Jaynes–Cummings–Hubbard model on the triangular lattice at filling 1

Each site of the infinite triangular lattice holds any number of photons a, and one two-level atom with lowering operator σ, so that n = a†a + σ†σ counts excitations. A site has 6 neighbours.
H = −Σ_⟨ij⟩ K_ij + Σ u_i, with K_ij = a_i†a_j + h.c. and u = −30σ†σ − 60(a†σ + σ†a).
Bound e, the lowest energy per site at mean density ⟨n⟩ = 1.

Bounds and percentage ranges are rounded outwards (lower ends down, upper ends up), and the tail's coefficients down. Gaps and other percentages come from the printed numbers.

Anderson's bound writes H as a sum of overlapping cluster Hamiltonians h, each at least its lowest level. A chemical potential handles the density: replacing u by v = u + 33n shifts e by 33. Each h conserves N = Σ n, so small N can be diagonalized (levels at or near the minimum are rounded down, to certified floors). For the tail of large N, h is bounded by a sum of one-site floors, since ±K_ij ≤ n_i + n_j, and a tangent to the lower polariton, −15 − √(225 + 3600n), gives u ≥ −5618/91 − (1800/91)n.
A bond has h = −K₁₂ + (1/6)(v₁ + v₂). On |σ, σ⟩, |a, σ⟩, |a, a⟩, |aσ, 0⟩, |a², 0⟩ (symmetrized) it is [1, −10√2, 0, 0, 0; −10√2, 6, −10√2, −1, 0; 0, −10√2, 11, 0, −2; 0, −1, 0, 6, −10√2; 0, 0, −2, −10√2, 11]. For N = 0…4 the lowest levels are 0, −7.698, −14.7324, −14.613, −13.908. For whole n the floor is (219/182)n − 10.29 ≥ 1.2n − 10.29 on each end, so h ≥ 1.2N − 20.58, which is at least −14.58 from N = 5 on. So e ≥ −33 + 3 × (−14.7324) ≥ −77.198.

For the star of bonds around a site, let h be 0.74u + 38n at the centre, plus the mean of 0.26u + 19.7n − 3K over its 6 neighbours. For N = 0…10 the lowest levels are 0, −18.892, −18.989, −19.07, −19.135, −19.183, −19.213, −19.2253, −17.18, −15.103, −12.993, and none is below −10.849 from there to N = 22. For whole n the floor is (1853/91)n − 45.685 ≥ 1.9n − 45.685 on the centre and (809/420)n − 2.6753 ≥ 1.9n − 2.6753 on each of 6 tips, so h ≥ 1.9N − 61.7368, which is at least −18.0368 from N = 23 on. The stars add up to H with u replaced by u + 57.7n, so e ≥ −57.7 − 19.2253 ≥ −76.926.

Trial states bound e from above. The best Gutzwiller product of one-site states that was found has n = 1. On-site energy −76.8466 and hopping 0 give e ≤ −76.846. Products of clusters of 2 sites, holding 1/6 of the bonds, give −76.856. Those of 3 sites, holding 1/3 of the bonds, give −76.866. Those of 4 sites, holding 5/12 of the bonds, give −76.872. A pair gas starts from n = 1 everywhere, each site in its lowest state, with energy −76.847. Exciting a bond to the normalized first-order correction to its two sites costs Δ = 52.70, with matrix element τ = 1.016. Let ψ be the square root of a distribution that excites disjoint bonds with weight y² each, y = 0.019. As ψ ≥ 0 and no off-diagonal element of H is positive, other hops can be dropped, and a bond that is excited with probability w adds at most w(Δ − 2τ/y). The monomer–dimer recursion gives w ≥ 0.0003595. With 3 bonds per site that adds at most −0.058, so e ≤ −76.905.

In the table, a cluster's bonds first have equal weights within a class, each with its share of its ends. Then each u, n and bond gets its own weight. The chemical potential is optimized for every entry. Sectors up to the listed N are certified one by one, on symmetric states, which hold the lowest level by Perron–Frobenius. An asterisk means that the tail's floor is reached, so a higher N could do better. Gaps from the reweighted bounds to −76.905 are relative to T = 0.115, the size of the retained hopping energy in the pair gas.
clusters | sites | N ≤ | states in the largest sector | e ≥ (equal) | e ≥ (reweighted) | gap | seconds
bonds | 2 | 18 | 37 | −77.198 | −77.198 | 255% | 0.06
pairs of adjacent bonds | 3 | 12 | 301 | −77.085 | −77.046* | 123% | 0.7
triangles | 3 | 8 | 51 | −77.042 | −77.042 | 119% | 0.08
two triangles on one bond | 4 | 10 | 786 | −76.999 | −76.986* | 70% | 0.5
stars | 7 | 21 | 56246 | −76.951 | −76.926* | 18% | 35

For the stars, leaving the weights of n or of u unoptimized gives −76.939 or −76.951. With all weights free, also making equivalent sites agree on every P(n) up to n = 4 gives −76.918. Thus −76.918 ≤ e ≤ −76.905, and the Gutzwiller bound is too high by 51% to 63% of T.

With the hopping scaled by s, using reweighted two triangles on one bond (the Gutzwiller bound stays at −76.846):
s | e ≥
1/4 | −76.855
1/2 | −76.880
3/4 | −76.923
5/4 | −77.070 (limited by the tail)
3/2 | −77.180 (limited by the tail)
2 | −77.482 (limited by the tail)
As e is concave in s, the true hopping energy at s = 1 is at least (−77.18 + 76.905)/0.5 = −0.55 and at most (−76.905 + 76.855)/0.75 < −0.066.